Ising model on the honeycomb lattice, with J₁, J₃, J₄ and J₆

The infinite honeycomb lattice consists of the integer points (x, y) with x − y not divisible by 3, with metric R² = x² + xy + y². Each site has a spin σ = ±1, and H = Σ J σᵢσⱼ, counting each pair once, with couplings labelled by symmetry class.

class | R² | example | pairs per site
1 | 1 | (1,0) to (0,1) | 3/2
3 | 4 | (−1,0) to (1,0) | 3/2
4 | 7 | (−2,0) to (0,1) | 3
6 | 12 | (−2,0) to (0,2) | 3

Bound the ground-state energy per site, E₀, for (J₁, J₃, J₄, J₆) = (−8, −1, 1, 1), (5, 2, −1, 1), (−5, −1, 5, −2), (3, 1, −2, −1), (3, −2, −1, 1), (−3, 1, 1, 1), (−6, 1, 2, 1) and (20, −21, 4, 14).

With spatial averages C = ⟨σᵢσⱼ⟩, the energy per site is E = (3/2)J₁C₁ + (3/2)J₃C₃ + 3J₄C₄ + 3J₆C₆. An inequality that holds in every state of a small cluster can be averaged over all the cluster's symmetry images. That makes it a linear constraint on these moments in any configuration, periodic or not. Below, a, b, c, … are the values on a cluster's sites, in order, and brackets give the classes of their pairs. Each step adds a constraint that the last optimum violates, and minimizes E again. The steps were picked from a wider search, with the final certificate known.

For (−8, −1, 1, 1), E = −12C₁ − (3/2)C₃ + 3C₄ + 3C₆. Term by term, E ≥ −39/2 at the moments (C₁, C₃, C₄, C₆) = (1, 1, −1, −1).
On the triangle a (1,−1), b (−2,0), c (0,2) [ab, ac in class 4; bc in 6], ⟨(a+b+c)²⟩ = 3 + 4C₄ + 2C₆ ≥ 1, as the sum is odd, so L₁ = 1 + 2C₄ + C₆ ≥ 0. It was −2 at the last optimum; now linear programming gives E ≥ −33/2 at (1, 1, 0, −1).
On the triangle a (−1,0), b (1,0), c (1,2) [ab, bc in 3; ac in 6], (a−b+c)² ≥ 1 gives L₂ = 1 − 2C₃ + C₆ ≥ 0. It was −2; now E ≥ −15 at (1, 0, 0, −1).
On (0,−2), (1,0), (2,0) [bc in 1; ab in 4; ac in 6], (a−b+c)² ≥ 1 gives L₃ = 1 − C₁ − C₄ + C₆ ≥ 0. It was −1; now E ≥ −29/2 at (1, 1/3, −1/3, −1/3).
On the parallelogram a (2,0), b (−1,1), c (0,1), d (1,0) [bc, cd, da in 1; ab in 4], one of a ≠ b, b = c, c = d, d = a must fail. Their failure rates obey (1 + C₄)/2 + 3(1 − C₁)/2 ≥ 1, or L₄ = 2 − 3C₁ + C₄ ≥ 0. It was −4/3; now E ≥ −99/10 at (3/5, 1/5, −1/5, −3/5).
On (2,−2), (−2,0), (0,2) [all pairs in class 6], (a+b+c)² ≥ 1 gives L₅ = 1 + 3C₆ ≥ 0. It was −4/5; now E ≥ −19/2 at (2/3, 1/3, 0, −1/3).
The certificate is E + 19/2 = (3/4)L₂ + (3/4)L₃ + (15/4)L₄ + (1/2)L₅, in which no term is negative. From above, a search of periodic cells suggests σ = −1 only where x + y ≡ 0, 1, 2, 3 mod 8 (16-site cell). Per cell 4 of 24, 8 of 24, 24 of 48 and 32 of 48 pairs are antiparallel, which matches the optimum, so E₀ = −19/2.
Relative to the ordering energy (a uniformly random configuration’s energy minus this one’s), 19/2, the gap went 105%, 74%, 58%, 53%, 4.2%, 0, and dropping one constraint reopens it to 11% (L₂), 11% (L₃), 53% (L₄) or 4.2% (L₅). For general couplings the multipliers are −3J₃/4 on L₂, (−3J₁ − 18J₄)/8 on L₃, (6J₄ − 3J₁)/8 on L₄ and (J₁ + 2J₃ + 6J₄ + 8J₆)/8 on L₅. Varying J₄ alone, the proof holds for 1/3 ≤ J₄ ≤ 4/3. Below 1/3 the structure is beaten by σ = +1 everywhere, with moments (1, 1, 1, 1).

For (5, 2, −1, 1), E = (15/2)C₁ + 3C₃ − 3C₄ + 3C₆. With L₁ to L₅, E ≥ −29/2 at (−1, −1, 1, −1/3).
On the sites of L₁, (b+c−a)² ≥ 1 gives L₆ = 1 − 2C₄ + C₆ ≥ 0. It was −4/3; now E ≥ −25/2 at (−1, −1, 1/3, −1/3).
On the sites of L₂, (a+b+c)² ≥ 1 gives L₇ = 1 + 2C₃ + C₆ ≥ 0. It was −4/3; now E ≥ −21/2 at (−1, −1, 1, 1).
On the sites of L₄, one of a = b, b ≠ c, c ≠ d, d ≠ a must fail. Their failure rates obey (1 − C₄)/2 + 3(1 + C₁)/2 ≥ 1, or L₈ = 2 + 3C₁ − C₄ ≥ 0. It was −2; now E ≥ −43/6 at (−5/9, −1/3, 1/3, −1/3).
On a (1,0), b (2,0), c (−1,1), d (0,2), e (1,2) [ab, de in 1; ac, ad, be, cd in a further class 2, with R² = 3; ae, bd in 3; bc, ce in 4], ⟨(a+b−c+d+e)²⟩ = 5 + 4C₁ + 4C₃ − 4C₄ ≥ 1, so L₉ = 1 + C₁ + C₃ − C₄ ≥ 0. It was −2/9; now E ≥ −7 at (−2/3, −1/3, 0, −1/3).
The certificate is E + 7 = (5/8)L₅ + (9/8)L₇ + (9/4)L₈ + (3/4)L₉. Take σ = −1 only where 7x − y ≡ 1, 2, 5, 7, 11, 16, 20, 22 mod 24 (16-site cell). Per cell 20 of 24, 16 of 24, 24 of 48 and 32 of 48 pairs are antiparallel, which matches the optimum, so E₀ = −7.
Relative to the ordering energy, 7, the gap went 107%, 79%, 50%, 2.4%, 0, and dropping one constraint reopens it to 14% (L₅), 7.1% (L₇), 21% (L₈) or 2.4% (L₉). The simpler choice of σ = −1 only where 7x − y ≡ 1, 2, 7, 11, 13, 17, 19 mod 21 (14-site cell) has moments (−13/21, −5/21, 1/7, −1/3), so the certificate's nonzero term is L₇ = 4/21, and it lies (9/8)·(4/21) = 3/14 above the lower bound.

For (−5, −1, 5, −2), E = −(15/2)C₁ − (3/2)C₃ + 15C₄ − 6C₆. With L₁ to L₉, E ≥ −25 at (1/3, 1, −1, 1).
On the sites of L₃, (a+b−c)² ≥ 1 gives L₁₀ = 1 − C₁ + C₄ − C₆ ≥ 0. It was −4/3; now E ≥ −15 at (−1, 1, −1, 1).
On a (1,0), b (−1,0), c (0,2), d (3,1) [ab in 3; bc, cd, da in 4], one of a = b, b ≠ c, c ≠ d, d ≠ a must fail. Their failure rates obey (1 − C₃)/2 + 3(1 + C₄)/2 ≥ 1, or L₁₁ = 2 − C₃ + 3C₄ ≥ 0. It was −2; now E ≥ −12 at (1/2, 1/2, −1/2, 0).
The certificate is E + 12 = (3/2)L₁ + (15/2)L₁₀ + (3/2)L₁₁. Take σ = −1 only where x − y ≡ 2 mod 3 (2-site cell). Per cell 3 of 3, 3 of 3, 6 of 6 and 0 of 6 pairs are antiparallel, and the moments are (−1, −1, −1, 1), so E₀ = −12.
Relative to the ordering energy, 12, the gap went 108%, 25%, 0, and dropping one constraint reopens it to 10% (L₁), 83% (L₁₀) or 25% (L₁₁).

For (3, 1, −2, −1), E = (9/2)C₁ + (3/2)C₃ − 6C₄ − 3C₆. With L₁ to L₁₁, E ≥ −10 at (−1/3, 1/3, 1, 1).
On the sites of L₃, (b+c−a)² ≥ 1 gives L₁₂ = 1 + C₁ − C₄ − C₆ ≥ 0. It was −4/3; now E ≥ −6 at (1, −1, 1, 1).
On a (1,0), b (3,1), c (0,2), d (−1,0) [da in 3; ab, bc, cd in 4], one of a = b, b = c, c = d, d ≠ a must fail. Their failure rates obey 3(1 − C₄)/2 + (1 + C₃)/2 ≥ 1, or L₁₃ = 2 + C₃ − 3C₄ ≥ 0. It was −2; now E ≥ −27/5 at (−1/5, −1/5, 3/5, 1/5).
On (0,1), (3,1), (0,4) [all pairs in a further class 5, with R² = 9], (a+b+c)² ≥ 1 gives 1 + 3C₅ ≥ 0. On a (−1,0), b (2,0), c (−1,1), d (0,2), e (1,2) [ac, de in 1; be, cd in 2; bd in 3; ad, bc, ce in 4; ab in 5; ae in 6], ⟨(b+d+e−a−c)²⟩ = 5 + 4C₁ + 2C₃ − 6C₄ − 2C₆ − 2C₅ ≥ 1, so 2 + 2C₁ + C₃ − 3C₄ − C₆ − C₅ ≥ 0. Adding these two with weights 1 and 3 cancels C₅ and leaves L₁₄ = 7 + 6C₁ + 3C₃ − 9C₄ − 3C₆ ≥ 0. It was −4/5; now E ≥ −5 at (−5/9, −1/9, 1/3, 1/9).
The certificate is E + 5 = (3/2)L₁₂ + (1/2)L₁₄. Take σ = −1 only where x − y ≡ 1, 2 mod 6 (4-site cell). Per cell 2 of 6, 6 of 6, 4 of 12 and 0 of 12 pairs are antiparallel, and the moments are (1/3, −1, 1/3, 1), so E₀ = −5.
Relative to the ordering energy, 5, the gap went 100%, 20%, 8.0%, 0, and dropping one constraint reopens it to 29% (L₁₂) or 8.0% (L₁₄). The simpler choice of σ = −1 only where x − y ≡ 2 mod 3 (2-site cell) has moments (−1, −1, −1, 1), so the certificate's nonzero term is L₁₄ = 4, and it lies (1/2)·4 = 2 above the lower bound.

For (3, −2, −1, 1), E = (9/2)C₁ − 3C₃ − 3C₄ + 3C₆. With L₁ to L₁₄, E ≥ −11/2 at (−5/9, 1/3, 1/3, −1/3).
On a (1,−1), b (1,0), c (2,0), d (−1,1), e (0,2) [ab, bc in 1; ac, bd, be, de in 2; ad, ce in 3; ae, cd in 4], ⟨(a+b+c−d−e)²⟩ = 5 + 4C₁ − 4C₃ − 4C₄ ≥ 1, so L₁₅ = 1 + C₁ − C₃ − C₄ ≥ 0. It was −2/9; now E ≥ −5 at (−2/3, 1/3, 0, −1/3).
On a (0,2), b (2,0), c (1,0), d (0,1) [bc, cd, da in 1; ab in 3], one of a = b, b ≠ c, c ≠ d, d ≠ a must fail. Their failure rates obey (1 − C₃)/2 + 3(1 + C₁)/2 ≥ 1, or L₁₆ = 2 + 3C₁ − C₃ ≥ 0. It was −1/3; now E ≥ −49/10 at (−3/5, 1/5, 1/5, −1/3).
On a (0,−2), b (0,−1), c (−2,0), d (1,0), e (2,0), f (−1,1), g (0,1), k (−2,2), add these lines, whose means follow the arrows:
  2(dg + fg) + ab + de + fk → 7C₁
  −(ac + bg + ck) → −3C₃
  −(ad + cg) → −2C₄
  ak → C₆
  df + eg + gk − (bd + bf + cf) → 0, in class 2
Over 2⁸ states the least sum is −5, so L₁₇ = 5 + 7C₁ − 3C₃ − 2C₄ + C₆ ≥ 0. It was −8/15; now E ≥ −19/4 at (−1/2, 1/6, 1/3, −1/3).
The certificate is E + 19/4 = (13/16)L₅ + (3/16)L₆ + (15/8)L₁₅ + (3/8)L₁₇. Take σ = −1 only where 4x − y ≡ 1, 4, 7, 10, 14, 17, 20, 23 mod 24 (16-site cell). Per cell 18 of 24, 10 of 24, 16 of 48 and 32 of 48 pairs are antiparallel, which matches the optimum, so E₀ = −19/4.
Relative to the ordering energy, 19/4, the gap went 16%, 5.3%, 3.2%, 0, and dropping one constraint reopens it to 17% (L₅), 0.75% (L₆), 3.8% (L₁₅) or 3.2% (L₁₇). As C₄ = 1/3 + (1/6)L₅ − (1/2)L₆, any configuration within ε of E₀ has 1/3 − (8/3)ε ≤ C₄ ≤ 1/3 + (8/39)ε.

For (−3, 1, 1, 1), E = −(9/2)C₁ + (3/2)C₃ + 3C₄ + 3C₆. With L₁ to L₁₇, E ≥ −5 at (5/9, −1/3, −1/3, −1/3).
On the sites of L₁₅, ⟨(a−b+c+d+e)²⟩ = 5 − 4C₁ + 4C₃ + 4C₄ ≥ 1, so L₁₈ = 1 − C₁ + C₃ + C₄ ≥ 0. It was −2/9; now E ≥ −14/3 at (5/9, −1/9, −1/3, −1/3).
On (1,0), (2,0), (0,1) [ab, ac in 1; bc in 2], (b+c−a)² ≥ 1 gives 1 − 2C₁ + C₂ ≥ 0. On (0,1), (3,1), (0,4) [all pairs in class 5], (a+b+c)² ≥ 1 gives 1 + 3C₅ ≥ 0. On a (1,0), b (0,1), c (2,1), d (3,1), e (0,2) [ab, be, cd in 1; ac, ae, ce in 2; bc in 3; ad, de in 4; bd in 5], ⟨(a−b−c+d+e)²⟩ = 5 − 6C₁ + 2C₃ + 4C₄ − 2C₂ − 2C₅ ≥ 1, so 2 − 3C₁ + C₃ + 2C₄ − C₂ − C₅ ≥ 0. Adding these three with weights 3, 1 and 3 cancels C₂ and C₅ and leaves L₁₉ = 10 − 15C₁ + 3C₃ + 6C₄ ≥ 0. It was −2/3; now E ≥ −9/2 at (1/2, −1/6, −1/3, −1/3).
The certificate is E + 9/2 = (3/8)L₁ + (7/8)L₅ + (3/4)L₁₈ + (1/4)L₁₉. Take σ = −1 only where 4x − y ≡ 1, 2, 4, 5, 7, 8, 10, 11 mod 24 (16-site cell). Per cell 6 of 24, 14 of 24, 32 of 48 and 32 of 48 pairs are antiparallel, which matches the optimum, so E₀ = −9/2.
Relative to the ordering energy, 9/2, the gap went 11%, 3.7%, 0, and dropping one constraint reopens it to 5.2% (L₁), 16% (L₅), 2.2% (L₁₈) or 3.7% (L₁₉). For general couplings the multipliers are (3J₁ − 9J₃ + 24J₄)/16 on L₁, (3J₃ + 16J₆ − J₁ − 8J₄)/16 on L₅, (3J₁ + 15J₃)/8 on L₁₈ and (−J₁ − J₃)/8 on L₁₉. Varying J₄ alone, the proof holds for 3/4 ≤ J₄ ≤ 11/4.

For (−6, 1, 2, 1), E = −9C₁ + (3/2)C₃ + 6C₄ + 3C₆. With L₁ to L₁₉, E ≥ −47/6 at (5/9, 1/9, −1/3, −1/3).
The certificate is E + 47/6 = (5/4)L₁ + (1/2)L₄ + (7/12)L₅ + (1/2)L₁₉. Take σ = −1 only where x + y ≡ 0, 1, 2 mod 6 (12-site cell). Per cell 4 of 18, 8 of 18, 24 of 36 and 24 of 36 pairs are antiparallel, which matches the optimum, so E₀ = −47/6.
Relative to the ordering energy, 47/6, dropping one constraint reopens the gap to 9.4% (L₁), 0.85% (L₄), 6.0% (L₅) or 4.3% (L₁₉). As C₃ = 1/9 − (1/6)L₁ − (5/3)L₄ + (1/18)L₅ + (1/3)L₁₉, any configuration within ε of E₀ has 1/9 − (10/3)ε ≤ C₃ ≤ 1/9 + (2/3)ε.

For (20, −21, 4, 14), E = 30C₁ − (63/2)C₃ + 12C₄ + 42C₆. With L₁ to L₁₉, E ≥ −271/6 at (−5/9, 1/3, −1/3, −1/3).
On the sites of L₃, (a+b+c)² ≥ 1 gives L₂₀ = 1 + C₁ + C₄ + C₆ ≥ 0. It was −2/9; now E ≥ −85/2 at (−5/9, 1/3, −1/9, −1/3).
On a (0,−1), b (1,−1), c (1,0), d (2,0), e (0,1), f (2,1) [ab, bc, cd, ce, df in 1; ac, bd, be, cf, de in 2; ae, ef in 3; ad, bf in 4; af in 6], ⟨(2a+2b+c+2d−2e+2f)²⟩ = 21 + 20C₁ − 16C₃ + 16C₄ + 8C₆ ≥ 1, so L₂₁ = 5 + 5C₁ − 4C₃ + 4C₄ + 2C₆ ≥ 0. It was −2/9; now E ≥ −1583/38 at (−31/57, 1/3, −4/57, −1/3).
On a (3,−1), b (1,0), c (2,0), d (−1,1), e (0,1), f (0,2), g (1,3) [ac, bc, be, de, ef in 1; ab, bd, bf, ce, df, fg in 2; cf in 3; ae, cd, cg, eg in 4; af, bg in 5; ad, ag, dg in 6], ⟨(a+b+c+d+e−f+g)²⟩ = 7 + 6C₁ − 2C₃ + 8C₄ + 6C₆ ≥ 1, so L₂₂ = 3 + 3C₁ − C₃ + 4C₄ + 3C₆ ≥ 0. It was −14/57; now E ≥ −1381/34 at (−9/17, 1/3, −1/51, −1/3).
On a (−1,0), b (1,0), c (0,1), d (−3,2), e (0,2) [bc, ce in 1; ac, be in 2; ab, ad in 3; ae, cd in 4; de in 5; bd in 6], ⟨(b+c+d+e−a)²⟩ = 5 + 4C₁ − 4C₃ + 2C₆ + 2C₅ ≥ 1, so 2 + 2C₁ − 2C₃ + C₆ + C₅ ≥ 0. On a (3,−2), b (−1,0), c (1,0), d (0,1), e (1,2) [cd in 1; bd, de in 2; ac, bc, ce in 3; ad in 5; ab, ae, be in 6], ⟨(a+b−c−d+e)²⟩ = 5 + 2C₁ − 6C₃ + 6C₆ − 4C₂ − 2C₅ ≥ 1, so 2 + C₁ − 3C₃ + 3C₆ − 2C₂ − C₅ ≥ 0. On the sites of L₂₂, ⟨(a+b+c+d+e+f+g)²⟩ = 7 + 10C₁ + 2C₃ + 8C₄ + 6C₆ + 12C₂ + 4C₅ ≥ 1, so 3 + 5C₁ + C₃ + 4C₄ + 3C₆ + 6C₂ + 2C₅ ≥ 0. Adding these three with weights 1, 3 and 1 cancels C₂ and C₅ and leaves L₂₃ = 11 + 10C₁ − 10C₃ + 4C₄ + 13C₆ ≥ 0. It was −104/51; now E ≥ −69/2 at (−3/7, 1/3, 5/21, −1/3).
The certificate is E + 69/2 = (3/4)L₂ + (3/4)L₅ + 3L₂₃. Take σ = −1 only where 4x + y ≡ 0, 1, 3, 6 mod 8 (16-site cell). Per cell 16 of 24, 8 of 24, 24 of 48 and 32 of 48 pairs are antiparallel, and the moments are (−1/3, 1/3, 0, −1/3), so E₀ = −69/2.
Relative to the ordering energy, 69/2, the gap went 31%, 23%, 21%, 18%, 0, and dropping one constraint reopens it to 2.9% (L₂), 3.7% (L₅) or 18% (L₂₃). The simpler choice of σ = −1 only where x − y ≡ 1, 4, 8, 11 mod 12 (8-site cell) has moments (−2/3, 0, 0, −1/3), so the certificate's nonzero term is L₂ = 2/3, and it lies (3/4)·(2/3) = 1/2 above the lower bound.

The searches whose results were kept took 1 s.